N-representability conditions along a potential curve: starting from 6 electrons in 5 orbitals of the molecule C₂H₆O₂S (SMILES COOSC)

We compare three geometries.
A. The molecule C₂H₆O₂S (SMILES COOSC, with its heavy atoms numbered from the left). Bond lengths in Å: C1–O2 1.40; O2–O3 1.45.
B. The molecule C₂H₆O₂S, with its C1–O2 bond stretched from 1.40 to 2.20 Å. Bond lengths in Å: O2–O3 1.45.
C. The molecule C₂H₆O₂S, with its C1–O2 bond stretched from 1.40 to 3.15 Å. Bond lengths in Å: O2–O3 1.45.

We keep 6 electrons in 5 atom-centred combinations of RHF/6-31G orbitals, and freeze the other 44. They are 1 = sp(O2→O3), 2 = sp(O3→O2), 3 = sp(C1→O2), 4 = sp(O2→C1), 5 = p(O2). At B, 3 = p(C1→O2) and 4 = p(O2→C1). At C, 1 = p(O2→O3), 3 = p(C1→O2) and 4 = p(O2→C1).

H = Σ h_pq E_pq + ½ Σ (pq|rs)(E_pq E_rs − δ_qr E_ps), where E_pq = a_p†a_q + b_p†b_q, and a and b annihilate up and down electrons. Our bounds are for this finite model, defined by these rounded integrals, with h_pq = h_qp, (pq|rs) = (qp|rs) = (rs|pq) and all others zero. Repulsion integrals under 3 were replaced by their mean field. All energies are in millihartree. H leaves out the nuclear repulsion and the frozen electrons' energy, which change with the geometry, so only the gaps can be compared between geometries. Each integral is given at A/B/C.
h11 = −3869/−3673/−3611, h22 = −2642/−2618/−2642, h33 = −2455/−1703/−1266, h44 = −4183/−3539/−3331, h55 = −3653/−3459/−3390, h12 = −325/−318/−317, h13 = −48/−14/−7, h14 = −174/−106/−53, h15 = −16/−15/−14, h23 = −41/−4/4, h24 = −112/−73/−36, h25 = −2/−2/−2, h34 = −503/−76/−7, h35 = −1/0/0, h45 = −2/−1/0
(11|11) = 910/897/893, (11|22) = 462/460/462, (11|33) = 405/269/189, (11|44) = 821/746/725, (11|55) = 749/746/743, (22|22) = 909/919/926, (22|33) = 265/206/169, (22|44) = 384/379/377, (22|55) = 377/379/382, (33|33) = 743/622/574, (33|44) = 523/314/205, (33|55) = 410/271/188, (44|44) = 1064/823/756, (44|55) = 788/713/691, (55|55) = 788/789/786
(12|12) = 10/10/10, (13|13) = 4/0/0, (14|14) = 83/55/49, (15|15) = 52/51/50, (34|34) = 15/7/3, (35|35) = 6/0/0, (45|45) = 82/48/39
(11|12) = 0/0/−3, (11|13) = 23/11/6, (11|14) = 26/17/11, (11|15) = 7/6/6, (11|24) = 11/6/3, (11|34) = −6/−16/−11, (22|13) = 17/6/3, (22|14) = 35/20/10, (22|23) = −7/−9/−5, (22|24) = −8/−7/−3, (22|34) = 4/−3/−7, (33|13) = −10/0/3, (33|23) = −6/0/0, (33|24) = 9/6/0, (33|34) = 28/−4/−10, (44|12) = −14/−9/−9, (44|13) = 11/7/4, (44|14) = 10/19/11, (44|15) = 5/4/4, (44|24) = 14/9/4, (44|34) = 14/−10/−9, (55|12) = −8/−9/−9, (55|13) = 15/8/5, (55|14) = 0/5/5, (55|15) = 6/6/5, (55|24) = 10/6/3, (55|34) = 0/−12/−9
(12|14) = 8/4/0, (14|24) = −3/0/0, (14|34) = 3/0/0, (15|35) = 4/0/0, (15|45) = 19/9/3, (25|45) = 3/0/0, (35|45) = 7/0/0

We want one set of conditions that bounds the energy E of the lowest singlet well at all three geometries. Which are needed where? The variational 2-RDM (two-electron reduced density matrix) lower bound, or bootstrap, is a semidefinite program. Its unknowns are the one- and two-body moments (expectation values), and it minimizes ⟨H⟩ under conditions that the true state meets. The moments that it finds, the minimizer, need not be those of any state. They can be taken real, and averaged over spin rotations. We start with the sum rules ⟨N⟩ = 6, ⟨E_pq N⟩ = 6⟨E_pq⟩ and ⟨S²⟩ = 0, and with ⟨O†O⟩ ≥ 0 for every O that removes two electrons (the P condition), adds two (Q) or moves one (G). At each step we try further conditions, going on to larger ones, up to a limit, if none gains much. We shortlist them by their results, and from that list keep the cheapest that lowers the largest gap at least nine tenths as much as the best.

For orbital 1, say, α1 = a1†a1, β1 = b1†b1, α1′ = 1 − α1, n1 = E11, m1 = 2 − n1, S1 is its spin, and z1 and s1 project on zero and single occupation. Numbers are computed in floating point unless they are called proved. Proved bounds are rounded outwards. Unproved energies and gains can be off by 1 in their last digit, as we round them so that they add up. Working uses the printed numbers, an expectation value given without working uses the unrounded moments, and a 0 may be a small number rounded.

The upper bounds come from trial states. Their main configurations are given as the number of electrons in each orbital, with their weights rounded down.
At A, the lowest singlet eigenvector is at −13727.730, with 11112 34.1%, 11022 23.7%, 02112 9.4%, 20112 9.0%, 02022 8.4%, 11202 5.8%.
At B, the lowest singlet eigenvector is at −11859.397, with 11112 41.6%, 11022 19.8%, 02112 11.4%, 20112 10.5%, 02022 8.4%, 20022 3.5%.
At C, the lowest singlet eigenvector is at −11358.915, with 11112 53.1%, 02112 14.9%, 20112 13.0%, 11022 10.4%, 02022 5.1%, 20022 1.6%.

Step 1. P, Q and G leave gaps of 1.826, 3.410 and 4.385.

We look at A. We show a few of the moments, rounded, in units of 10⁻⁵. We mostly pick ones that differ a lot from the trial state's, or that a test below depends on.
moment | meaning | trial state | minimizer
z5 | p(O2) empty | 76 | 133
S1·S4 | spin correlation of sp(O2→O3) and sp(O2→C1) | 1026 | 1720
S2·S3 | spin correlation of sp(O3→O2) and sp(C1→O2) | 736 | 1410
S2·S4 | spin correlation of sp(O3→O2) and sp(O2→C1) | −1253 | −1902
S2·S5 | spin correlation of sp(O3→O2) and p(O2) | −6 | −19
E15² | a pair from p(O2) to sp(O2→O3) | −1961 | −2435
E45² | a pair from p(O2) to sp(O2→C1) | −833 | −1312
Against the trial state, the minimizer changes the terms of H that move no electrons by −3.70. Among the others, it saves most on moving a pair from p(O2) to sp(O2→C1) (−0.39), then a pair from p(O2) to sp(O2→O3) (−0.25).

To find the numbered tests, we scan thousands of simple inequalities at the minimizer, and pick a few that it breaks, favouring short ones with a large estimated gain.

Erdahl's T2 condition is ⟨O†O + OO†⟩ ≥ 0 for any sum O of products of a creator followed by two annihilators. The three-body terms cancel.
(1) This tests the amplitude for moving an electron from sp(O2→O3) to sp(O3→O2) with the T2 operators u = b5†a2a5 and v = b5†a1a5, writing (u,v) for ⟨u†v + vu†⟩.
(u,u) = ⟨α2α5β5′ + α2′α5′β5⟩ = ⟨α5′ − α2α5′ + α2β5′ − α5′β5′⟩ = 140 − 105 + 92 − 133 = −6, which is already impossible
(v,v) = ⟨α1α5β5′ + α1′α5′β5⟩ = ⟨α5′ − α1α5′ + α1β5′ − α5′β5′⟩ = 140 − 131 + 131 − 133 = 7
(u,v) = ⟨−a2†a1α5′ + a2†a1β5′⟩ = −(−2) + (−10) = −8
For O = 3u + v, (O,O) = 9(−6) + 7 + 6(−8) = −95, which is impossible. The trial state gives 19.1.

We look at B. The unit is now 10⁻⁴.
moment | meaning | trial state | minimizer
S1·S2 | spin correlation of sp(O2→O3) and sp(O3→O2) | −4723 | −4750
S1·S4 | spin correlation of sp(O2→O3) and p(O2→C1) | 212 | 367
S2·S3 | spin correlation of sp(O3→O2) and p(C1→O2) | 153 | 302
E15² | a pair from p(O2) to sp(O2→O3) | −228 | −368
E41² | a pair from sp(O2→O3) to p(O2→C1) | −84 | −179
Against the trial state, the minimizer changes the terms of H that move no electrons by −6.23. Among the others, it saves most on moving a pair from p(O2) to sp(O2→O3) (−0.72), then a pair from sp(O2→O3) to p(O2→C1) (−0.52).

(2) This tests the amplitude for moving an electron from sp(O3→O2) to p(C1→O2) with the T2 operators u = b4†a3a4, v = b1†a1a2 and w = b1†a1a3.
(u,u) = ⟨α3α4β4′ + α3′α4′β4⟩ = ⟨β4 + α3α4 − α3β4 − α4β4⟩ = 6524 + 89 − 3273 − 3324 = 16
(v,v) = ⟨α1β1′α2 + α1′β1α2′⟩ = ⟨β1 − α1β1 + α1α2 − β1α2⟩ = 4680 − 1473 + 23 − 3190 = 40
(w,w) = ⟨α1β1′α3 + α1′β1α3′⟩ = ⟨β1 − α1β1 + α1α3 − β1α3⟩ = 4680 − 1473 + 1625 − 1912 = 2920
(u,v) = 0
(u,w) = ⟨a1†b4†b1a4⟩ = −245
(v,w) = ⟨a3†a2α1 − a3†a2β1⟩ = 118 − (−182) = 300
For O = 6u − 5v + w, (O,O) = 36(16) + 25(40) + 2920 − 60(0) + 12(−245) − 10(300) = −1444, which is impossible. The trial state gives 351. Mixing in 1444/1795 ≈ 80% of the trial state would repair it, so alone it can close at most that much of the gap.

We look at C.
moment | meaning | trial state | minimizer
S1·S2 | spin correlation of p(O2→O3) and sp(O3→O2) | −4774 | −4833
S1·S4 | spin correlation of p(O2→O3) and p(O2→C1) | 328 | 551
S2·S3 | spin correlation of sp(O3→O2) and p(C1→O2) | 302 | 520
S3·S5 | spin correlation of p(C1→O2) and p(O2) | 0 | −33
E15² | a pair from p(O2) to p(O2→O3) | −229 | −463
Against the trial state, the minimizer changes the terms of H that move no electrons by −7.12. Among the others, it saves most on moving a pair from p(O2) to p(O2→O3) (−1.17).

(3) X = β3 + α5′ − β5′ takes integer values, so X(X − 1) ≥ 0.
⟨½X(X − 1)⟩ = ⟨β5′ + β3α5′ − β3β5′ − α5′β5′⟩ = −5, which is impossible. The trial state gives 0.2.

(4) This tests the amplitude for moving two electrons from sp(O3→O2) to p(O2→O3) and p(O2→C1) with the T2 operators u = b1†a1a2, v = b2†a1a4 and w = b4†a2a4.
(u,u) = ⟨α1β1′α2 + α1′β1α2′⟩ = ⟨β1 − α1β1 + α1α2 − β1α2⟩ = 4710 − 1463 + 24 − 3247 = 24
(v,v) = ⟨α1β2′α4 + α1′β2α4′⟩ = ⟨β2 − α1β2 + α1α4 − β2α4⟩ = 5284 − 3247 + 2872 − 3377 = 1532
(w,w) = ⟨α2α4β4′ + α2′α4′β4⟩ = ⟨β4 + α2α4 − α2β4 − α4β4⟩ = 5882 + 2992 − 3377 − 1843 = 3654
(u,v) = ⟨−a4†b1†b2a2⟩ = −133
(u,w) = ⟨a1†b4†b1a4⟩ = −367
(v,w) = ⟨−a1†b4†b2a2⟩ = −133
For O = 10u + v + w, (O,O) = 100(24) + 1532 + 3654 + 20(−133) + 20(−367) + 2(−133) = −2680, which is impossible. The trial state gives 1526. So alone it can close at most 2680/4206 ≈ 64% of the gap.

T1 is like T2, but for products of three annihilators. T2′ extends T2 by letting each of its two squares add its own single annihilators, on any of the same orbitals, to O. Braces limit O to some orbitals. Three sets in braces give the orbitals for each of O's three factors. Doublet or quartet limits O to that spin. We can ask that a few orbitals have a positive reduced density matrix, with only the electron numbers and spins that the other orbitals can complete. Its higher moments are new unknowns, shared with any other condition on those orbitals.
A condition's cost is its number of Lagrange multipliers: one for an equation or inequality, and r(r + 1)/2 for each spin block with r rows, which makes 1000 for P, Q and G. Its gain is the rise in the bound when we add it and solve again.
To search for good orbitals for a type of condition, we estimate the gains of many choices at one geometry, solve with up to three of the most promising, and list the best at that geometry. Other candidates may just take the orbitals of a numbered test. In all we solve with 18 conditions, and list 10.
condition | cost | gain at A | gain at B | gain at C | largest gap
(2) alone | 1 | 0.000 | 0.725 | 0.620 | 3.765
(4) alone | 1 | 0.000 | 0.046 | 0.602 | 3.783
(1) with any coefficients | 3 | 0.011 | 0.000 | 0.000 | 4.385
(2) with any coefficients | 6 | 0.171 | 0.763 | 0.643 | 3.742
density matrix of {3,5} | 15 | 0.000 | 0.006 | 0.062 | 4.323
(3) for every choice of orbitals | 20 | 0.007 | 0.006 | 0.062 | 4.323
T1 on {1,2,4} | 37 | 0.028 | 0.373 | 0.497 | 3.888
T1 on {1,2,3} | 37 | 0.013 | 0.135 | 0.536 | 3.849
doublet T2 on {1,2,4}†{3,4}{3,4} | 78 | 0.014 | 0.539 | 1.195 | 3.190
T2′ on {3,5} | 81 | 0.000 | 0.006 | 0.062 | 4.323
We keep doublet T2 on {1,2,4}†{3,4}{3,4}, and the gaps become 1.812, 2.871 and 3.190.

Step 2. The largest gap is at C.
moment | meaning | trial state | minimizer
S1·S2 | spin correlation of p(O2→O3) and sp(O3→O2) | −4774 | −4804
S2·S4 | spin correlation of sp(O3→O2) and p(O2→C1) | −367 | −566
S3·S5 | spin correlation of p(C1→O2) and p(O2) | 0 | −102
E15² | a pair from p(O2) to p(O2→O3) | −229 | −443
E15E25 | electrons from p(O2) to p(O2→O3) and from p(O2) to sp(O3→O2) | 283 | 550

(5) This tests the amplitude for moving an electron from p(O2→O3) to p(O2→C1) with the T2 operators u = a5†a1a2, v = a5†a2a4 and w = b2†a2b5.
(u,u) = ⟨α1α2α5′ + α1′α2′α5⟩ = ⟨1 − α1 − α2 − α5′ + α1α2 + α1α5′ + α2α5′⟩ = 35
(v,v) = ⟨α2α4α5′ + α2′α4′α5⟩ = ⟨1 − α2 − α4 − α5′ + α2α4 + α2α5′ + α4α5′⟩ = 1854
(w,w) = ⟨α2β2′β5 + α2′β2β5′⟩ = ⟨α2 − α2β2 − α2β5′ + β2β5′⟩ = 3242
(u,v) = ⟨a4†a1 − a4†a1α2 − a4†a1α5′⟩ = 247
(u,w) = ⟨−a1†b2†b5a5⟩ = −275
(v,w) = ⟨a4†b2†b5a5⟩ = 8
For O = 15u − 2v + w, (O,O) = 225(35) + 4(1854) + 3242 − 60(247) + 30(−275) − 4(8) = −4569, which is impossible. The trial state gives 2669.

(6) W = S3·S5 − S1·S5 vanishes unless p(O2) has an unpaired electron. If only orbital 3 has one too, W ≥ −¾, and if only 1 has, W ≥ −¼. If both have, W is 0 in the quartet and ±½√3 in the doublets. So, rounding down, W ≥ −⅞ s5.
⟨⅞ s5 + S3·S5 − S1·S5⟩ = ⅞(91) + (−102) − 22 ≈ −44, which is impossible. The trial state gives 0.4.

We solve with 19 conditions, and list 11.
condition | cost | gain at A | gain at B | gain at C | largest gap
T1 on {2,3}{2,3}{1,3,4} | 58 | 0.260 | 0.298 | 0.377 | 2.813
(6) for every choice of orbitals | 60 | 0.020 | 0.029 | 0.276 | 2.914
doublet T2 on {1,2,3}†{4}{1,2} | 78 | 0.028 | 0.135 | 0.164 | 3.026
doublet T2 on {2,3,4}†{1,2}{1,2} | 78 | 0.066 | 0.001 | 0.257 | 2.933
T2′ on {2,5} | 81 | 0.014 | 0.000 | 0.000 | 3.190
density matrix of {1,3,5} | 91 | 0.023 | 0.047 | 0.358 | 2.832
T2 on {2,5}†{2}{1,4,5} | 99 | 0.015 | 0.046 | 0.346 | 2.844
T2 on {1,2,3}†{3}{1,2} | 99 | 0.024 | 0.308 | 0.514 | 2.676
quartet T2 on {1,2,3}†{1,3,4}{2,3,4} | 171 | 1.215 | 1.699 | 1.894 | 1.296
density matrices of {1,2,3} and {1,2,4} | 182 | 0.995 | 1.908 | 2.373 | 0.963
T1 on {1,2,4,5} | 220 | 0.216 | 0.750 | 1.063 | 2.127
We keep the density matrices of {1,2,3} and {1,2,4}, and the gaps become 0.817, 0.963 and 0.817.

Step 3. The largest gap is at B. The unit is now 10⁻⁵.
moment | meaning | trial state | minimizer
m5 | holes in p(O2) | 156 | 329
z5 | p(O2) empty | 74 | 144
S2·S5 | spin correlation of sp(O3→O2) and p(O2) | −4 | −46
S4·S5 | spin correlation of p(O2→C1) and p(O2) | 0 | 44
E15² | a pair from p(O2) to sp(O2→O3) | −2277 | −2825

(7) The spin of p(O2) can't pair fully with sp(O3→O2) and p(C1→O2) at once. They have spin j ≤ 1, and its product with a spin ½ is at least −(j + 1)/2. So S5·(S2 + S3) ≥ −s5.
⟨s5 + S2·S5 + S3·S5⟩ = 40 + (−46) + (−19) = −25, which is impossible. The trial state gives 2.4.

(8) The spin of p(O2→C1) can couple to p(O2) only while that holds one electron, and S4·S5 is −¾ in a singlet and ¼ in a triplet. So S4·S5 ≤ ¼ s5.
⟨¼ s5 − S4·S5⟩ = ¼(40) − 44 = −34, which is impossible. The trial state gives 1.8.

We solve with 12 conditions, and list 8.
condition | cost | gain at A | gain at B | gain at C | largest gap
(8) alone | 1 | 0.029 | 0.052 | 0.002 | 0.911
(8) for every choice of orbitals | 20 | 0.029 | 0.052 | 0.002 | 0.911
T2′ on {2,5} | 81 | 0.014 | 0.008 | 0.000 | 0.955
density matrix of {2,3,5} | 91 | 0.029 | 0.055 | 0.014 | 0.908
density matrices of {1,4,5} and {2,3,4} | 182 | 0.656 | 0.783 | 0.640 | 0.180
density matrices of {1,3,4} and {2,3,4} | 182 | 0.705 | 0.798 | 0.666 | 0.165
doublet T2 on {1,2,3,4,5}†{3,4}{3,4} | 210 | 0.003 | 0.062 | 0.084 | 0.901
T1 on {1,2,3,4} | 220 | 0.346 | 0.448 | 0.400 | 0.515
We keep the density matrices of {1,3,4} and {2,3,4}, and the gaps become 0.112, 0.165 and 0.151.

The non-parallelity error, the largest gap less the smallest, has gone from 2.559 to 0.053. For comparison, P, Q and G would leave 0.352, 0.723 and 0.897 with all of T1 at a cost of 875, or 0.006, 0.074 and 0.115 with all of T2′ at a cost of 10455.

For the conditions that we kept, the Lagrange multipliers write H as a constant plus terms with nonnegative expectation values (a sum-of-squares certificate, too long to print). Rounding them and the trial states, checking in exact arithmetic and rounding the result outwards proves −13727.843 ≤ E(A) ≤ −13727.730, −11859.562 ≤ E(B) ≤ −11859.396 and −11359.067 ≤ E(C) ≤ −11358.915.
Evaluating the certificate in the trial state shows where the remaining gap at B is, rounded so as to add up: 0.065 in P, 0.032 in Q, 0.027 in G, 0.022 in the density matrices of {1,2,3} and {1,2,4} and 0.019 in the density matrices of {1,3,4} and {2,3,4}. The other condition has under 0.001.